Nucleation of superconductivity in a film in a stepped magnetic field

The linearized Ginzburg–Landau operator H = −∂²/∂x² + (−i∂/∂y − A(x))² + V(x) acts in the continuum strip, with ∂ψ/∂x = 0 at x = 0 and ∂ψ/∂x = 0 at x = 3. The field B = A′ is 0.5 for 0 < x < 1.5 and 1 for 1.5 < x < 3, and A(0) = 0. V is −0.5 for 0 < x < 1.5, and otherwise 0. Enclose E, the bottom of the spectrum.

Bounds are rounded outwards (lower ones down, upper ones up), and the least values of G and the parabolas' minima are rounded down. Gaps come from the printed numbers.

Here A = ½x and x − 0.75 in turn. For ψ = e^(iky)f(x), the potential for f is (A − k)² + V, with lowest level E(k).

From above, take f = 63 − 4x − 4x² on 0 < x < 3.
x | ∫f² | ∫f′² | ∫Af² | ∫A²f²
0 to 1.5 | 49023/10 | 168 | 134379/80 | 892053/1120
1.5 to 3 | 17703/10 | 744 | 4509/2 | 3496203/1120
The best k is ⟨A⟩ ≈ 0.5896, with energy 0.1367 + 0.5872 − 0.3476 − 0.3673 (the last from V), so E ≤ 0.009.

At k = 0.4, for any continuous F, expanding ∫(f′ + Ff)² ≥ 0 bounds E(k) by the least of G = F′ − F² + (A − 0.4)² + V.
x | F | G | least
0 to 0.25 | 0.28x | −0.06 − 0.4x + 0.1716x² | −0.150
0.25 to 0.5 | −0.02 + 0.36x | 0.0196 − 0.3856x + 0.1204x² | −0.144
0.5 to 0.75 | −0.06 + 0.44x | 0.0964 − 0.3472x + 0.0564x² | −0.133
0.75 to 1 | −0.12 + 0.52x | 0.1656 − 0.2752x − 0.0204x² | −0.130
1 to 1.25 | −0.24 + 0.64x | 0.2424 − 0.0928x − 0.1596x² | −0.123
1.25 to 1.5 | −0.49 + 0.84x | 0.2599 + 0.4232x − 0.4556x² | −0.131
1.5 to 1.75 | 0.23 + 0.36x | 1.6296 − 2.4656x + 0.8704x² | −0.111
1.75 to 2 | 0.44 + 0.24x | 1.3689 − 2.5112x + 0.9424x² | −0.140
2 to 2.25 | 0.92 | 0.4761 − 2.3x + x² | −0.124
2.25 to 2.5 | 2 − 0.48x | −3.1575 − 0.38x + 0.7696x² | −0.117
2.5 to 2.75 | 4.1 − 1.32x | −16.8075 + 8.524x − 0.7424x² | −0.138
2.75 to 3 | 7.29 − 2.48x | −54.3016 + 33.8584x − 5.1504x² | −0.141
The boundary terms have the right sign, as F(0) = 0 ≥ 0 and F(3) = −0.15 ≤ 0, so E(0.4) ≥ −0.150, against an uncertified estimate of −0.065.

A ranges from 0 to 2.25, and beyond those k the potential only rises. In between, E(k) − k² is a minimum of functions linear in k, so it's concave and lies above its chords. Fine step potentials bound E(k) at each node:
k | E(k) ≥ | parabola below E back to the last node (rounded) | its minimum
0 | 0.088 | – | –
0.4 | −0.066 | k² − 0.7850k + 0.0880 | −0.067 at 0.39
0.5 | −0.065 | k² − 0.8900k + 0.1300 | −0.069 at 0.45
0.9 | 0.065 | k² − 1.0750k + 0.2225 | −0.067 at 0.54
2.25 | 0.951 | k² − 2.4937k + 1.4993 | −0.056 at 1.25
The weakest stretch, 0.4 to 0.5, gives E ≥ −0.069.

Finite elements at k = 0.442 give E ≤ −0.066666. Adding nodes where the bound is weakest, with each E(k) bounded to five places:
nodes | weakest k | lower | gap/max abs(B) | seconds
2 | 0.93 | −0.79 | 0.72 | 0.06
4 | 0.40 | −0.0737 | 0.0070 | 0.09
7 | 0.44 | −0.066705 | 3.9e-5 | 0.1
With 7 nodes, the parabolas stay above the unrounded upper bound outside [0.4, 0.45], so any minimizing k lies there.

At k = 0.442, ⟨x⟩ ≈ 0.82, ⟨(A − k)²⟩ ≈ 0.141 and E″ ≈ 1.5, and the regions hold 0.8601 and 0.1399 of the state (uncertified). The commutator bound H ≥ B + V ≥ 0 is false here, as it omits a boundary term.